Five strictly correlated electrons in a row of three model atoms

On a continuous line, the density ρ is a sum of normalized peaks, with weights 1 for exp(−3|x|), 1.5 for exp(−3|x − 3|) and 2.5 for exp(−|x − 8|). Pairs at distance d repel with w = 1/d. V is the least mean repulsion of any plan, a joint distribution of the five positions with density ρ.

Bounds on the repulsion are rounded outwards (lower ones down, upper ones up), but the terms of a sum to the nearest. Gaps come from the printed numbers.

Let N(x) be the mean number to the left of x. For falling, convex w, Seidl's plan is optimal (Colombo, De Pascale and Di Marino): draw t uniformly from (0, 1), and put the electrons where N(x) = t, t + 1, t + 2, t + 3 and t + 4. It keeps the count in every interval as steady as whole numbers allow. Here the electrons' territories meet at x = 1.39, 3.13, 7.08 and 8.22.

To bound its energy, cut t into K equal slices. Since w is convex, a pair's mean repulsion in a slice is at least w at its mean distance (Jensen), and at most the chord of w there, drawn across all distances that the positions' ranges allow (w at the least, if they are unbounded). For K = 5, with the chords from unrounded positions:
t | ranges of the positions | mean positions | repulsion ≥ | ≤
0 to 0.2 | −∞ to −0.31, 1.39 to 2.55, 3.13 to 3.29, 7.08 to 7.42, 8.22 to 8.45 | −0.64, 2.23, 3.20, 7.26, 8.33 | 0.348 + 0.260 + 0.127 + 0.111 + 1.031 + 0.199 + 0.164 + 0.246 + 0.195 + 0.935 ≥ 3.61 | 4.32
0.2 to 0.4 | −0.31 to −0.07, 2.55 to 2.78, 3.29 to 3.62, 7.42 to 7.67, 8.45 to 8.73 | −0.18, 2.68, 3.43, 7.55, 8.58 | 0.350 + 0.277 + 0.129 + 0.114 + 1.333 + 0.205 + 0.169 + 0.243 + 0.194 + 0.971 ≥ 3.98 | 4.25
0.4 to 0.6 | −0.07 to 0.07, 2.78 to 2.92, 3.62 to 5.48, 7.67 to 7.87, 8.73 to 9.14 | 0.00, 2.86, 4.32, 7.78, 8.92 | 0.350 + 0.231 + 0.129 + 0.112 + 0.685 + 0.203 + 0.165 + 0.289 + 0.217 + 0.877 ≥ 3.25 | 3.72
0.6 to 0.8 | 0.07 to 0.30, 2.92 to 3.02, 5.48 to 6.57, 7.87 to 8.04, 9.14 to 9.83 | 0.18, 2.97, 6.12, 7.96, 9.45 | 0.3584 + 0.1684 + 0.1285 + 0.1079 + 0.3175 + 0.2004 + 0.1543 + 0.5435 + 0.3003 + 0.6711 ≥ 2.95 | 3.12
0.8 to 1 | 0.30 to 1.39, 3.02 to 3.13, 6.57 to 7.08, 8.04 to 8.22, 9.83 to ∞ | 0.61, 3.07, 6.85, 8.13, 10.83 | 0.407 + 0.160 + 0.133 + 0.098 + 0.265 + 0.198 + 0.129 + 0.781 + 0.251 + 0.370 ≥ 2.79 | 3.29

Averaging over the slices, with the last upper bound standing for V in gap/V:
K | V ≥ | V ≤ | gap/V | time
1 | 2.89 | no bound | – | 0.02 s
2 | 3.25 | 5.65 | 71% | 0.02 s
5 | 3.316 | 3.740 | 13% | 0.04 s
20 | 3.362 | 3.399 | 1.1% | 0.1 s
100 | 3.36680 | 3.36932 | 0.075% | 0.6 s
500 | 3.367046 | 3.367300 | 0.0075% | 4 s

The dual certificate is the Kantorovich potential u, whose slope at x is the leftward force from the other electrons when one is at x. With u(−∞) = 0, uncertified and from unrounded positions:
x | ρ | N(x) | the others | u′ | u
−1 | 0.075 | 0.025 | 1.9, 3.1, 7.1, 8.2 | 0.21 | 0.88
0 | 1.5 | 0.501 | 2.9, 4.1, 7.8, 8.9 | 0.21 | 1.10
1 | 0.081 | 0.978 | 3.1, 7.0, 8.2, 12.0 | 0.28 | 1.31
2 | 0.12 | 1.039 | −0.9, 3.2, 7.2, 8.3 | 0.69 | 1.71
3 | 2.3 | 1.758 | 0.2, 6.4, 8.0, 9.6 | 0.02 | 2.86
4 | 0.13 | 2.486 | 0.0, 2.9, 7.8, 8.9 | −0.71 | 1.70
5 | 0.068 | 2.560 | 0.0, 2.9, 7.8, 9.0 | −0.08 | 1.38
6 | 0.17 | 2.669 | 0.1, 3.0, 7.9, 9.3 | 0.22 | 1.45
7 | 0.46 | 2.960 | 0.8, 3.1, 8.2, 11.4 | 0.67 | 1.88
8 | 1.2 | 3.750 | 0.2, 3.0, 6.4, 9.6 | −0.06 | 2.54
9 | 0.46 | 4.540 | 0.0, 2.9, 4.7, 7.8 | −0.81 | 1.70
10 | 0.17 | 4.831 | 0.4, 3.0, 6.7, 8.1 | −0.39 | 1.13
11 | 0.062 | 4.938 | 0.7, 3.1, 7.0, 8.2 | −0.21 | 0.84
12 | 0.023 | 4.977 | 1.0, 3.1, 7.0, 8.2 | −0.13 | 0.67

Moving the peaks, with their shapes fixed (K = 200):
centres | V ≥ | V ≤
0, 1.5, 4 | 5.2732 | 5.2748
0, 2.25, 6 | 3.9816 | 3.9828
0, 4.5, 12 | 2.80006 | 2.80107
0, 6, 16 | 2.5351 | 2.5364